Enclosing the natural occupation numbers of peracetic acid

Peracetic acid, C₂H₄O₃, has the SMILES CC(=O)OO, whose order numbers its heavy atoms. The conformer taken has these (x, y, z) in Å: C1 (−0.02, −0.33, 1.27), C2 (0.02, 0.27, −0.11), O3 (0.19, 1.44, −0.40), O4 (−0.14, −0.68, −1.06), O5 (−0.06, −0.12, −2.38), H on C1 (−0.20, 0.47, 1.99), H on C1 (−0.81, −1.09, 1.34), H on C1 (0.94, −0.81, 1.49), H on O5 (0.08, 0.84, −2.15). Ĥ is the Coulomb Hamiltonian of 8 electrons (32 more are frozen) in 8 orbitals: 17a² 18a² 19a² 20a² of Hartree–Fock (RHF) in cc-pVDZ, and the span of their 4 most occupied MP2 natural virtuals. Its rounded integrals define a finite-basis problem, not the continuum one. Energies are in mEh, with totals counted from E(RHF) = −302.585 Eh. The Fock levels are 17a −570, 18a −534 (41% on O3), 19a −482 (71% on O3), 20a −467 (40% on O4), 21a 377 (60% on C2), 22a 424 (54% on O5), 23a 835 and 24a 1193. Percentages are uncertified weights of orbitals on atoms and, below, of vectors in excitations i → a of the RHF determinant (only the largest are listed).

ψ is the lowest of 1764 ¹A states (in C₁), and n₁ ≥ … ≥ n₈ are the eigenvalues of its spin-summed one-electron density matrix. Given sharp floors L under its energy and β under the next level, bound them from the energies E and occupations of trial states φ: the normalized Møller–Plesset wavefunctions through a given order. Bounds are rounded outwards. Widths are taken from the printed bounds; other table entries, intermediate steps and diagnostics use unrounded values.

As an exception, sums of occupations come from their rounded bounds. The margin (±) from Weyl's inequality is rounded up.

The second ¹A level (87% 20a → 22a), rounded down, is β = 355. A verified Cholesky factorization of Ĥ − β plus a rank-one term proves that only ψ lies below it (this step needs the whole matrix, and is not timed below). A converged Temple bound gives L ≈ −54.331. By Eckart, the angle between φ and ψ has sin²θ ≤ (E − L)/(β − L). Half of any orbital's occupation is a probability, sin²α, and no measurement separates two states by more than their angle, so α moves by at most θ. By min–max this holds for each n_k.

Order 1 lies 2.6317 above L, so θ ≤ arcsin √(2.6317/409.331) ≈ 0.08027. Its n₅ = 0.0200 has α = 0.1001, so ψ's lies between 2 sin²(0.1001 − θ) and 2 sin²(0.1001 + θ), in [0.0007, 0.0644]. Its n₄ = 1.9802 has α = 1.4711, so ψ's lies between 2 sin²(1.4711 − θ) and 2 sin²(1.4711 + θ), in [1.935, 2]. Weyl's inequality with the trace distance gives only n₅ = 0.0200 ± 0.161, which does not even prove it positive. The last column divides by the uncertified true n₅ = 0.0311.
φ | dimension | ms to find φ | E − L | θ ≤ | true θ (uncertified) | n₄ of φ | of ψ | n₅ of φ | of ψ | width/n₅
RHF | 1 | <0.1 | 54.3 | 0.373 | 0.17 | 2 | [1.734, 2] | 0 | [0, 0.266] | 8.6
order 1 | 153 | 2 | 2.63 | 0.0803 | 0.041 | 1.9802 | [1.935, 2] | 0.0200 | [0.0007, 0.0644] | 2.0
order 2 | 1195 | 4 | 0.291 | 0.0267 | 0.015 | 1.9723 | [1.958, 1.984] | 0.0279 | [0.016, 0.042] | 0.84
order 3 | 1747 | 5 | 0.0443 | 0.0105 | 0.0061 | 1.9702 | [1.964, 1.975] | 0.0300 | [0.025, 0.036] | 0.35
order 4 | 1764 | 6 | 0.00804 | 0.00444 | 0.0027 | 1.9695 | [1.9672, 1.9717] | 0.0307 | [0.0285, 0.0330] | 0.14
order 6 | 1764 | 8 | 0.000382 | 0.000967 | 0.00062 | 1.9692 | [1.96867, 1.96963] | 0.0310 | [0.03056, 0.03153] | 0.031

With order 6's θ ≤ 0.000967:
occupation | φ's natural orbital | in φ | α | in ψ
n₁ | 97% 17a | 1.99342 | 1.51339 | [1.99319, 1.99364]
n₂ | 53% 20a | 1.99278 | 1.51067 | [1.99254, 1.99301]
n₃ | 99% 19a | 1.98474 | 1.48335 | [1.98440, 1.98508]
n₄ | 54% 18a | 1.96915 | 1.44628 | [1.96867, 1.96963]
n₅ | 100% 21a | 0.03105 | 0.12492 | [0.03056, 0.03153]
n₆ | 100% 23a | 0.01500 | 0.08671 | [0.01466, 0.01534]
n₇ | 100% 22a | 0.00852 | 0.06533 | [0.00827, 0.00878]
n₈ | 100% 24a | 0.00534 | 0.05170 | [0.00514, 0.00555]

The weak occupations, from n₅ on, add up to [0.0586, 0.0612], while 8 less the others gives [0.0586, 0.0612]. Between 0.02 and 1.98, a common rule for choosing active orbitals, lie n₄ to n₅, and provably no others. Lowering L by 0.1 would widen n₅ to [0.023, 0.040], by 1 to [0.011, 0.061] and by 10 to [0, 0.153].

Varying C2–O3 (moving its two sides rigidly), with new orbitals, order 6 gives:
C2–O3 | E − L | β − L | θ ≤ | n₄ of φ | of ψ | n₅ of φ | of ψ
1.10 Å | 0.000303 | 405 | 0.000865 | 1.9828 (20a) | [1.98245, 1.98310] | 0.0162 (21a) | [0.01585, 0.01647]
1.22 Å | 0.000382 | 409 | 0.000967 | 1.9692 (18a) | [1.96867, 1.96963] | 0.0310 (21a) | [0.03056, 0.03153]
1.40 Å | 0.000505 | 405 | 0.00112 | 1.9561 (20a) | [1.9553, 1.9568] | 0.0443 (21a) | [0.0436, 0.0450]
1.60 Å | 0.0130 | 274 | 0.00689 | 1.9463 (20a) | [1.9417, 1.9507] | 0.0520 (21a) | [0.0476, 0.0565]
2.00 Å | 0.297 | 153 | 0.0441 | 1.9325 (20a) | [1.897, 1.961] | 0.0772 (21a) | [0.046, 0.115]

So n₅ rises at each step up to 1.60 Å.